A polyomino of 13 squares in the magnetic field B = 2

■ ■ · ■ ·
■ ■ ■ ■ ■
■ ■ ■ ■ ■

These unit squares have the origin at the picture's lower left corner. Bound the lowest eigenvalue λ₁ of the continuum (−i∇ − A)², with curl A = B and hard walls.

Bounds, including that on |A|, are rounded outwards (lower ones down, upper ones up). Percentages come from the printed bounds.

The flux is 2×13/2π = 4.14 quanta. Take A = B(−0.8y + 1.2, 0.2x − 0.5).

hull corner | A/B | squared
(0, 0) | (1.2, −0.5) | 1.69
(5, 0) | (1.2, 0.5) | 1.69
(5, 2) | (−0.4, 0.5) | 0.41
(4, 3) | (−1.2, 0.3) | 1.53
(0, 3) | (−1.2, −0.5) | 1.69

So |A| ≤ 1.3B, and by the triangle inequality no √λₙ moves faster than 1.3 per unit of B. If the bound so carried for level n exceeds Ritz value n − 1, Lehmann–Goerisch restores tight lower bounds below n. Each step thus spends at least one level. At B = 0, where Lehmann–Goerisch starts the chain from Liu's bound on a higher level, 2.4270 ≤ λ₁ ≤ 2.4273. Each row carries one bound to the next field, checks it against the Ritz value below it, and encloses λ₁ there.

at the old B | new B | carried bound | Ritz | λ₁
λ₃₀ ≥ 36.58 | 0.04 | (√36.58 − 0.052)² ≥ 35.95 | λ₂₉ ≤ 35.43 | 2.427 to 2.428
λ₂₇ ≥ 33.92 | 0.1 | (√33.92 − 0.078)² ≥ 33.01 | λ₂₆ ≤ 32.49 | 2.428 to 2.429
λ₂₆ ≥ 32.28 | 0.22 | (√32.28 − 0.156)² ≥ 30.53 | λ₂₅ ≤ 29.95 | 2.433 to 2.434
λ₂₄ ≥ 29.53 | 0.26 | (√29.53 − 0.052)² ≥ 28.96 | λ₂₃ ≤ 28.72 | 2.435 to 2.437
λ₂₃ ≥ 28.48 | 0.28 | (√28.48 − 0.026)² ≥ 28.20 | λ₂₂ ≤ 27.77 | 2.437 to 2.438
λ₂₂ ≥ 27.57 | 0.34 | (√27.57 − 0.078)² ≥ 26.75 | λ₂₁ ≤ 26.38 | 2.442 to 2.443
λ₂₀ ≥ 25.91 | 0.48 | (√25.91 − 0.182)² ≥ 24.09 | λ₁₉ ≤ 23.78 | 2.457 to 2.458
λ₁₈ ≥ 23.30 | 0.56 | (√23.30 − 0.104)² ≥ 22.30 | λ₁₇ ≤ 22.10 | 2.467 to 2.469
λ₁₇ ≥ 21.94 | 0.64 | (√21.94 − 0.104)² ≥ 20.97 | λ₁₆ ≤ 20.85 | 2.480 to 2.481
λ₁₅ ≥ 20.32 | 0.72 | (√20.32 − 0.104)² ≥ 19.39 | λ₁₄ ≤ 19.32 | 2.494 to 2.495
λ₁₄ ≥ 19.19 | 0.92 | (√19.19 − 0.26)² ≥ 16.97 | λ₁₃ ≤ 16.86 | 2.536 to 2.537
λ₁₃ ≥ 16.80 | 0.96 | (√16.80 − 0.052)² ≥ 16.37 | λ₁₂ ≤ 16.20 | 2.546 to 2.547
λ₁₂ ≥ 16.15 | 1.08 | (√16.15 − 0.156)² ≥ 14.92 | λ₁₁ ≤ 14.71 | 2.577 to 2.579
λ₁₁ ≥ 14.66 | 1.12 | (√14.66 − 0.052)² ≥ 14.26 | λ₁₀ ≤ 14.17 | 2.589 to 2.590
λ₁₀ ≥ 14.12 | 1.22 | (√14.12 − 0.13)² ≥ 13.15 | λ₉ ≤ 13.01 | 2.618 to 2.620
λ₉ ≥ 12.97 | 1.38 | (√12.97 − 0.208)² ≥ 11.51 | λ₈ ≤ 11.44 | 2.671 to 2.673
λ₈ ≥ 11.40 | 1.46 | (√11.40 − 0.104)² ≥ 10.70 | λ₇ ≤ 10.57 | 2.700 to 2.701
λ₇ ≥ 10.51 | 1.54 | (√10.51 − 0.104)² ≥ 9.846 | λ₆ ≤ 9.706 | 2.730 to 2.731
λ₆ ≥ 9.643 | 1.7 | (√9.643 − 0.208)² ≥ 8.394 | λ₅ ≤ 8.314 | 2.795 to 2.796
λ₅ ≥ 8.278 | 1.94 | (√8.278 − 0.312)² ≥ 6.580 | λ₄ ≤ 6.486 | 2.903 to 2.904
λ₄ ≥ 6.470 | 2 | (√6.470 − 0.078)² ≥ 6.079 | λ₃ ≤ 5.003 | 2.93226 to 2.93257

After 21 steps with 1476 quintic functions (9.2 s), 2.93226 ≤ λ₁ ≤ 2.93257, a width of 0.061% of the magnetic shift, which is about 2.93257 − 2.4270 = 0.50557. Also 3.636 ≤ λ₂ ≤ 3.638 and 5.001 ≤ λ₃ ≤ 5.003. The Landau bound λ₁ ≥ B reaches 68% of λ₁, and the diamagnetic bound, which is the field-free 2.4270, reaches 83%. Uncertified, the field-free state has the position covariance C ≈ [0.880, −0.113; −0.113, 0.224], so its shift B² det C/tr C ≈ 0.668 in the best linear gauge is 1.32 times the true one.